Magnetization steps of spins 1/2 on a polyhedron of 18 triangles, 3 quadrilaterals and 2 hexagons

All 18 sites have spin s = 1/2. H = Σ J Sᵢ·Sⱼ over 39 bonds:
J = 1 on the path 1–2–…–18, 1–3, 1–4, 1–15, 2–8, 2–9, 3–5, 3–6, 4–13, 4–15, 5–13, 6–8, 7–10, 7–11, 8–10, 9–17, 10–17, 11–18, 12–14, 12–18, 14–16, 14–18, 16–18
Bound the lowest energy E(S) of each total spin. With M the total Sᶻ, which M are provably the ground state's in H − hM?

Bounds on E(S) are rounded outwards (lower ones down, upper ones up), and the largest ε is rounded up. Gaps come from the printed bounds.

The polarized state has E(9) = 39×0.25 = 9.75. A magnon Σ uᵢS⁻ᵢ lowers this by ε if εuᵢ = Σⱼ J sⱼ(uᵢ − uⱼ). Here Σⱼ J sⱼ is 2 on {1,2,5,6,7,9,11,12,13,15,16,17} and 2.5 on {3,4,8,10,14,18}, which leads to ε(ε − 1)(ε − 3/2)²(ε − 5/2)²(ε − 3)⁶(ε³ − 6ε² + (39/4)ε − 15/4)² = 0. The largest ε is the top root of ε³ − 6ε² + (39/4)ε − 15/4, just under 3.5528 (2-fold). Magnons are bosons whose hard cores and SᶻSᶻ repulsion (J > 0) only raise the energy, so E(9 − k) ≥ 9.75 − 3.5528k, and ε is the saturation field.

For S = 3, split H − (1/3)M into solvable pieces and their symmetry images, whose minima add up to a lower bound. S(A) sums the spins on the sites A, and a ⊗ b → c gives the sizes of two spins and of their sum. M′ is a piece's own M:
  (1/6) S₁·S₂ − (1/6)M′ is least at 1/2 ⊗ 1/2 → 0: (1/6)×(−3/4) − (1/6)×0 = −1/8 [12 images]
  (1/3) S₃·S₄ − (1/3)M′ is least at 1/2 ⊗ 1/2 → 0: (1/3)×(−3/4) − (1/3)×0 = −1/4; likewise S₈·S₁₀ and S₁₄·S₁₈
  (1/6) S₃·S(2,4,6) is least at 1/2 ⊗ 3/2 → 1: (1/6)×(−5/4) = −5/24 [6 images]
  (5/12) S(1,2,3)² is least at spin 1/2: (5/12)×(3/4) = 5/16 [12 images]
  (1/12) S(1,3,4)² is least at spin 1/2: (1/12)×(3/4) = 1/16; likewise S(3,4,5)², S(7,8,10)², S(8,9,10)², S(12,14,18)² and S(14,16,18)²
Bonds in several pieces get their full J: 5/6 + 1/6 = 1 on 1–2, 1–3, 2–3; 1/3 + 4×1/6 = 1 on 3–4 (and bonds equivalent by symmetry). The pieces' fields total 2×1/6 = 1/3 on 1, 2, 5, 6, 7, 9, 11, 12, 13, 15, 16, 17; 1/3 on 3, 4, 8, 10, 14, 18. Subtract the squares' s(s+1) terms, 99/8. The sum is −12×1/8 − 3×1/4 − 6×5/24 + 12×5/16 + 6×1/16 − 99/8 = −47/4, so at M = S, E(S) ≥ −47/4 + (1/3)S.

A moment bound minimizes ⟨H⟩ requiring only ⟨O†O⟩ ≥ 0 for spin polynomials O of a given degree, and that S² acts as S(S+1) in the moments used. From degree 2 it also uses two facts about a sector's lowest state: ⟨[H, Sᵢ·Sⱼ×Sₖ]⟩ = 0, and ⟨[O, [H, O]]⟩ ≥ 0 for O = Σ c Sᵢ·Sⱼ. At S = 3 the sizes are 20 (<0.1 s) and 854 (3 s) moments. Certified bounds on E(S), with the pieces retuned for each S:
S | multiplets | magnons ≥ | pieces ≥ | degree 1 ≥ | degree 2 ≥ | trial ≤
8 | 17 | 6.197 | 6.000 | −3.332 | 6.077 | 6.198
7 | 135 | 2.644 | 2.250 | −6.168 | 2.546 | 2.818
6 | 663 | −0.909 | −1.500 | −8.603 | −0.628 | −0.286
5 | 2244 | −4.462 | −5.084 | −10.655 | −3.265 | −2.791
4 | 5508 | −8.014 | −7.917 | −12.336 | −5.459 | −4.858
3 | 9996 | −11.567 | −10.750 | −13.651 | −7.183 | −6.745
2 | 13,260 | −15.120 | −11.084 | −14.588 | −8.349 | −7.742
1 | 11,934 | −18.673 | −11.250 | −15.128 | −9.005 | −8.378
0 | 4862 | −22.226 | −11.250 | −15.193 | −9.237 | −8.847

Relative to the spectrum's width, about 9.75 + 8.847 = 18.597, the worst gaps to the trial energies are 72% for magnons (at S = 0), 22% for pieces (at S = 3), 51% for degree 1 (at S = 8) and 3.4% for degree 2 (at S = 1).

M = S is lowest wherever its trial energy − hS is below the lower bound − hS′ of every other spin S′. That proves no step below saturation.